Traces of powers of H for six Pauli strings on three qubits

Each site has a spin ½ with Pauli matrices X, Y, Z, and a string is a product of these. From symmetries and four moments of the spectrum, bound the lowest eigenvalue E₀ of
  (a) H = −X₁ + Z₁ − X₁X₃ − Z₁X₃ − Z₁Z₃ + Z₁X₂Z₃
  (b) H = −3X₁ − 2Z₁ − 3X₁X₃ + 3Z₁X₃ + 3Z₁Z₃ − 3Z₁X₂Z₃
  (c) H = −2X₁ − Z₁ + 2X₁X₃ − Z₁X₃ + Z₁Z₃ + Z₁X₂Z₃

Bounds are rounded outwards (lower ones down, upper ones up). Percentages come from the rounded numbers as printed.

(a) Let τ be the trace divided by 8, which picks out the constant term. Then τ(H) = 0 and τ(H²) = 1 + 1 + 1 + 1 + 1 + 1 = 6. The commuting pairs give
  2(−X₁)(−X₁X₃) = 2X₃
  2(Z₁)(−Z₁X₃) = −2X₃
  2(Z₁)(−Z₁Z₃) = −2Z₃
  2(Z₁)(Z₁X₂Z₃) = 2X₂Z₃
  2(−X₁X₃)(−Z₁Z₃) = −2Y₁Y₃
  2(−X₁X₃)(Z₁X₂Z₃) = 2Y₁X₂Y₃
  2(−Z₁Z₃)(Z₁X₂Z₃) = −2X₂
so H² = 6 − 2Z₃ + 2X₂Z₃ − 2Y₁Y₃ + 2Y₁X₂Y₃ − 2X₂. Pairing equal strings, τ(H³) = 0 and τ(H⁴) = 6² + 2² + 2² + 2² + 2² + 2² = 56.

By Samuelson's inequality, a value taken by a fraction w of a list is within √(variance·(1/w − 1)) of its mean. With w = 1/8, E₀ ≥ −√(6·7) = −√42 ≥ −6.4808.

The string Y₁ anticommutes with every term, so −E₀ is a level of equal multiplicity, and E₀² fills at least 1/4 of the spectrum of H². For H², the variance is τ(H⁴) − τ(H²)². Here the mean is 6 and the variance is 56 − 36 = 20. So E₀² ≤ 6 + √(20·3) = 6 + 2√15, and E₀ ≥ −3.7076.

The best mixed state proportional to (H − b)² has as its energy the lower root of τ(H²)x² − τ(H³)x − τ(H²)². From 6x² − 36 = 0, E₀ ≤ −√6 ≤ −2.4494. To do better, start from the state with X₁X₃ = Z₁Z₃ = 1, Z₁X₂Z₃ = −1. With c = cos θ and s = sin θ, U = exp(iθG/2) has U†PU = cP + i·sPG if P anticommutes with G. Apply U in turn for
  G = Y₁X₃, c₁ = 21/29, s₁ = −20/29
  G = Y₁, c₂ = 12/13, s₂ = 5/13
Only products of the fixed strings have nonzero means in the starting state, so ⟨X₁⟩ = −s₁s₂ = 100/377, ⟨Z₁⟩ = s₁c₂ = −240/377, ⟨X₁X₃⟩ = c₁c₂ = 252/377, ⟨Z₁X₃⟩ = c₁s₂ = 105/377, ⟨Z₁Z₃⟩ = c₂ = 12/13, ⟨Z₁X₂Z₃⟩ = −c₂ = −12/13. This gives ⟨H⟩ = −100/377 − 240/377 − 252/377 − 105/377 − 12/13 − 12/13 = −1393/377 ≤ −3.6949.

Hence −3.7076 ≤ E₀ ≤ −3.6949, a gap of 0.34% of the trial energy's depth below the spectrum's mean (at 0). Numerically (uncertified) E₀ ≈ −3.6955, so the lower bound has 95% of the slack.

(b) Here τ(H²) = 9 + 4 + 9 + 9 + 9 + 9 = 49. The commuting pairs give
  2(−3X₁)(−3X₁X₃) = 18X₃
  2(−2Z₁)(3Z₁X₃) = −12X₃
  2(−2Z₁)(3Z₁Z₃) = −12Z₃
  2(−2Z₁)(−3Z₁X₂Z₃) = 12X₂Z₃
  2(−3X₁X₃)(3Z₁Z₃) = 18Y₁Y₃
  2(−3X₁X₃)(−3Z₁X₂Z₃) = −18Y₁X₂Y₃
  2(3Z₁Z₃)(−3Z₁X₂Z₃) = −18X₂
so H² = 49 + 6X₃ − 12Z₃ + 12X₂Z₃ + 18Y₁Y₃ − 18Y₁X₂Y₃ − 18X₂. Pairing equal strings, τ(H³) = 0 and τ(H⁴) = 49² + 6² + 12² + 12² + 18² + 18² + 18² = 3697.

With w = 1/8, E₀ ≥ −√(49·7) = −7√7 ≥ −18.5203.

The string Y₁ anticommutes with every term, so E₀² fills at least 1/4 of the spectrum of H². Here the mean is 49 and the variance is 3697 − 2401 = 1296. So E₀² ≤ 49 + √(1296·3) = 49 + 36√3, and E₀ ≥ −10.5525.

From 49x² − 2401 = 0, E₀ ≤ −7. To do better, take these blocks side by side (unnormalized, with Z = 1 on ↑):
  4|↑↓⟩ + 2|↓↑⟩ + |↓↓⟩ on sites 1 and 3, with ⟨X₁⟩ = 8/21, ⟨Z₁⟩ = 11/21, ⟨X₁X₃⟩ = 16/21, ⟨Z₁X₃⟩ = −4/21, ⟨Z₁Z₃⟩ = −19/21
  |↑⟩ − |↓⟩ on site 2, with ⟨X₂⟩ = −1
A term's mean is the product of its parts' means in the blocks. This gives ⟨H⟩ = −3·(8/21) − 2·(11/21) − 3·(16/21) + 3·(−4/21) + 3·(−19/21) − 3·(−19/21)·(−1) = −220/21 ≤ −10.4761.

Hence −10.5525 ≤ E₀ ≤ −10.4761, a gap of 0.73% of the trial energy's depth below the spectrum's mean (at 0). Numerically E₀ ≈ −10.5205, so the upper bound has 58% of the slack.

(c) Here τ(H²) = 4 + 1 + 4 + 1 + 1 + 1 = 12. The commuting pairs give
  2(−2X₁)(2X₁X₃) = −8X₃
  2(−Z₁)(−Z₁X₃) = 2X₃
  2(−Z₁)(Z₁Z₃) = −2Z₃
  2(−Z₁)(Z₁X₂Z₃) = −2X₂Z₃
  2(2X₁X₃)(Z₁Z₃) = −4Y₁Y₃
  2(2X₁X₃)(Z₁X₂Z₃) = −4Y₁X₂Y₃
  2(Z₁Z₃)(Z₁X₂Z₃) = 2X₂
so H² = 12 − 6X₃ − 2Z₃ − 2X₂Z₃ − 4Y₁Y₃ − 4Y₁X₂Y₃ + 2X₂. Pairing equal strings, τ(H³) = 0 and τ(H⁴) = 12² + 6² + 2² + 2² + 4² + 4² + 2² = 224.

With w = 1/8, E₀ ≥ −√(12·7) = −2√21 ≥ −9.1652.

The string Y₁ anticommutes with every term, so E₀² fills at least 1/4 of the spectrum of H². Here the mean is 12 and the variance is 224 − 144 = 80. So E₀² ≤ 12 + √(80·3) = 12 + 4√15, and E₀ ≥ −5.2433.

From 12x² − 144 = 0, E₀ ≤ −2√3 ≤ −3.4641. To do better, take these blocks side by side:
  |↑↑⟩ − 6|↑↓⟩ + 4|↓↑⟩ − 2|↓↓⟩ on sites 1 and 3, with ⟨X₁⟩ = 32/57, ⟨Z₁⟩ = 17/57, ⟨X₁X₃⟩ = −52/57, ⟨Z₁X₃⟩ = 4/57, ⟨Z₁Z₃⟩ = −47/57
  |↑⟩ + |↓⟩ on site 2, with ⟨X₂⟩ = 1
This gives ⟨H⟩ = −2·(32/57) − 17/57 + 2·(−52/57) − 4/57 − 47/57 − 47/57 = −283/57 ≤ −4.9649.

Hence −5.2433 ≤ E₀ ≤ −4.9649, a gap of 5.6% of the trial energy's depth below the spectrum's mean (at 0). Numerically E₀ ≈ −4.9770, so the lower bound has 96% of the slack.